A correlation in the Ising antiferromagnet in a field on the dual bow-tie lattice with two types of bond

The infinite dual bow-tie lattice has sites A, B and C in each cell (x,y). With a bare letter meaning cell 0, the bonds of type 1 are the translates of A–B, A–B(1,0), B–C and B–C(−1,0); those of type 2 are the translates of A–C(0,−1). Each site has a spin + or −, and δᵢⱼ is 1 for equal spins and 0 otherwise, while uᵢ is 1 for + and 0 for −. The Boltzmann weight has a factor (3/5)^δᵢⱼ for each bond of type 1, (2/5)^δᵢⱼ for each bond of type 2 and 2^uᵢ for each site. Up to a shift of the energy's zero, that is H = −ΣJσᵢσⱼ − hΣσᵢ with βJ₁ = −0.255, βJ₂ = −0.458 and βh = 0.347. Bound ⟨δᵢⱼ⟩ on sites B and C, averaged over the lattice's symmetries, in any periodic Gibbs state.

Bounds are rounded outwards (lower ones down, upper ones up), and the gaps between them come from the printed numbers.

Averaging over lattice symmetries keeps a state Gibbs. In a Gibbs state any finite set of free sites has Boltzmann probabilities given its boundary (the Dobrushin–Lanford–Ruelle equations), but the boundary's distribution is unknown. So any quantity's average lies between its least and greatest conditional mean, and terms that average to zero by symmetry may be added to it first. The tables give these conditional means, with one boundary state for each distinct row of means, and in each ⟨X⟩ is the wanted average.

Let site 0 = A be free, with the boundary 1 = B, 2 = B(1,0), 3 = C(0,−1). Take X = (δ₀₁ + δ₀₂)/2, Y = u₀ and V = u₃. By symmetry ⟨Y⟩ = ⟨V⟩.
boundary | odds +:− | X | Y | V | X + (1/11)(Y − V) | X − (1/8)(Y − V)
+++ | 36:125 | 36/161 | 36/161 | 1 | 0.153 | 0.321
++− | 9:5 | 9/14 | 9/14 | 0 | 0.701 | 0.563
+−+ | 4:5 | 1/2 | 4/9 | 1 | 0.449 | 41/72
+−− | 5:1 | 1/2 | 5/6 | 0 | 0.576 | 0.396
−−+ | 20:9 | 9/29 | 20/29 | 1 | 0.282 | 0.349
−−− | 125:9 | 9/134 | 125/134 | 0 | 112/737 | −0.049
X + (1/11)(Y − V) is least at −−−, so ⟨X⟩ ≥ 112/737. X − (1/8)(Y − V) is greatest at +−+, so ⟨X⟩ ≤ 41/72.

Let site 0 = B be free, with the boundary 1 = A, 2 = A(−1,0), 3 = C, 4 = C(−1,0). Take X = (δ₀₁ + δ₀₂ + δ₀₃ + δ₀₄)/4.
boundary | odds +:− | X
++++ | 162:625 | 162/787
+++− | 18:25 | 79/172
++−− | 2:1 | 1/2
+−−− | 50:9 | 77/236
−−−− | 1250:81 | 81/1331
X is least at −−−−, so ⟨X⟩ ≥ 81/1331. X is greatest at ++−−, so ⟨X⟩ ≤ 1/2.

Let sites 0 = A and 1 = B be free, with the boundary 2 = B(1,0), 3 = C(0,−1), 4 = A(−1,0), 5 = C, 6 = C(−1,0). Take X = δ₀₁, Y = (δ₀₂ + δ₁₄ + δ₁₅ + δ₁₆ + δ₂₅)/5, V = δ₂₅ and W = δ₀₂. By symmetry ⟨X⟩ = ⟨Y⟩, ⟨X⟩ = ⟨V⟩ and ⟨W⟩ = ⟨V⟩.
boundary | odds ++:+−:−+:−− | X | Y | V | W | X + (7/13)(X − Y) − (2/15)(X − V) + (1/37)(W − V) | X − (9/8)(X − Y) + (5/12)(X − V) − (6/31)(W − V)
+++++ | 648:2500:2250:3125 | 0.443 | 0.478 | 1 | 0.369 | 0.481 | 0.372
++++− | 72:100:250:125 | 197/547 | 0.5806 | 1 | 172/547 | 0.308 | 0.474
+++−+ | 72:100:250:125 | 197/547 | 0.3806 | 0 | 172/547 | 0.310 | 0.472
+++−− | 72:36:250:45 | 9/31 | 0.2938 | 0 | 108/403 | 0.257 | 0.363
++−+− | 72:36:250:45 | 9/31 | 199/403 | 1 | 108/403 | 0.255599 | 0.365
++−−− | 1800:324:6250:405 | 0.2512 | 0.0982 | 0 | 0.2419 | 0.307 | 0.137
+−+++ | 162:625:90:125 | 0.286 | 0.508 | 1 | 0.785 | 0.256 | 0.280
+−++− | 18:25:10:5 | 23/58 | 187/290 | 1 | 43/58 | 0.336 | 0.474
+−+−+ | 18:25:10:5 | 23/58 | 129/290 | 0 | 43/58 | 0.338 | 0.473
+−+−− | 90:45:50:9 | 99/194 | 383/970 | 0 | 135/194 | 0.523 | 0.458
+−−+− | 90:45:50:9 | 99/194 | 577/970 | 1 | 135/194 | 0.522 | 0.460
+−−−− | 2250:405:1250:81 | 0.5848 | 0.2064 | 0 | 0.6661 | 0.729 | 0.274
−++++ | 648:2500:810:1125 | 0.349 | 0.248 | 0 | 0.381 | 0.367 | 0.307
−+++− | 72:100:90:45 | 117/307 | 0.3935 | 0 | 135/307 | 0.336 | 0.469
−++−+ | 72:100:90:45 | 117/307 | 0.5935 | 1 | 135/307 | 0.334 | 0.471
−++−− | 40:20:50:9 | 7/17 | 326/595 | 1 | 59/119 | 0.403 | 0.417
−+−+− | 40:20:50:9 | 7/17 | 207/595 | 0 | 59/119 | 0.405 | 0.416
−+−−− | 1000:180:1250:81 | 0.4305 | 0.3684 | 1 | 0.5301 | 0.527 | 0.214
−−+++ | 810:3125:162:225 | 0.2395 | 0.1528 | 0 | 0.0895 | 0.257 | 0.224
−−++− | 90:125:18:9 | 9/22 | 0.3116 | 0 | 27/242 | 0.410 | 0.448
−−+−+ | 90:125:18:9 | 9/22 | 0.5116 | 1 | 27/242 | 0.409 | 0.450
−−+−− | 250:125:50:9 | 37/62 | 0.48894 | 1 | 59/434 | 0.685 | 0.4747
−−−+− | 250:125:50:9 | 37/62 | 0.289 | 0 | 59/434 | 0.687 | 0.473
−−−−− | 6250:1125:1250:81 | 0.7272 | 0.3137 | 1 | 0.1529 | 0.963 | 0.312
X + (7/13)(X − Y) − (2/15)(X − V) + (1/37)(W − V) is least at ++−+−, so ⟨X⟩ ≥ 0.2555. X − (9/8)(X − Y) + (5/12)(X − V) − (6/31)(W − V) is greatest at −−+−−, so ⟨X⟩ ≤ 0.4747.

Using every such identity gives a linear program for the boundary states' probabilities. Each row below adds one set of free sites, which replaces any that it contains. Gaps are relative to |⟨δᵢⱼ⟩ − 1/2|, the distance from random states, which is 0.116 at the last row's midpoint.
region added | unknowns | ⟨δᵢⱼ⟩ ≥ | ⟨δᵢⱼ⟩ ≤ | gap | time
each single site | 13 | 0.152 | 0.490 | 291% | 0.01 s
C(0,−1), A | 14 | 0.224 | 0.489 | 228% | 0.01 s
A, B | 39 | 0.303 | 0.447 | 124% | 0.02 s
A, B, C | 27 | 0.309 | 0.439 | 112% | 0.02 s
A, A(1,0), B(1,0) | 63 | 0.324 | 0.432 | 93% | 0.03 s
A, B, C, B(1,0) | 67 | 0.332 | 0.430 | 84% | 0.03 s
A, C, A(1,0), B(1,0), C(1,0) | 55 | 0.337 | 0.411 | 64% | 0.03 s
A, B, C, A(1,0), B(1,0), C(1,0) | 79 | 0.352 | 0.407 | 47% | 0.06 s
A, C, A(1,0), B(1,0), C(1,0), A(0,1), A(1,1) | 144 | 0.368 | 0.398 | 26% | 0.2 s
A, C, A(1,0), B(1,0), C(1,0), A(2,0), B(2,0), C(2,0) | 156 | 0.372 | 0.396 | 21% | 0.3 s

In row 8, the range is [0.300, 0.490] from one region and its own symmetries alone, [0.316, 0.416] with identities between single sites and [0.352, 0.407] with those between pairs. The largest shifts, in total variation, that each neighbour alone can cause in a site's distribution sum to as much as 4×32/129 ≈ 0.992, so Dobrushin's criterion proves the Gibbs state unique. With the weight (3/5)^(δᵢⱼ) changed to w^(δᵢⱼ), row 8 gives [0.053, 0.220] at w = 1/4, [0.177, 0.311] at w = 2/5, [0.438, 0.461] at w = 3/4 and [0.474, 0.488] at w = 5/6.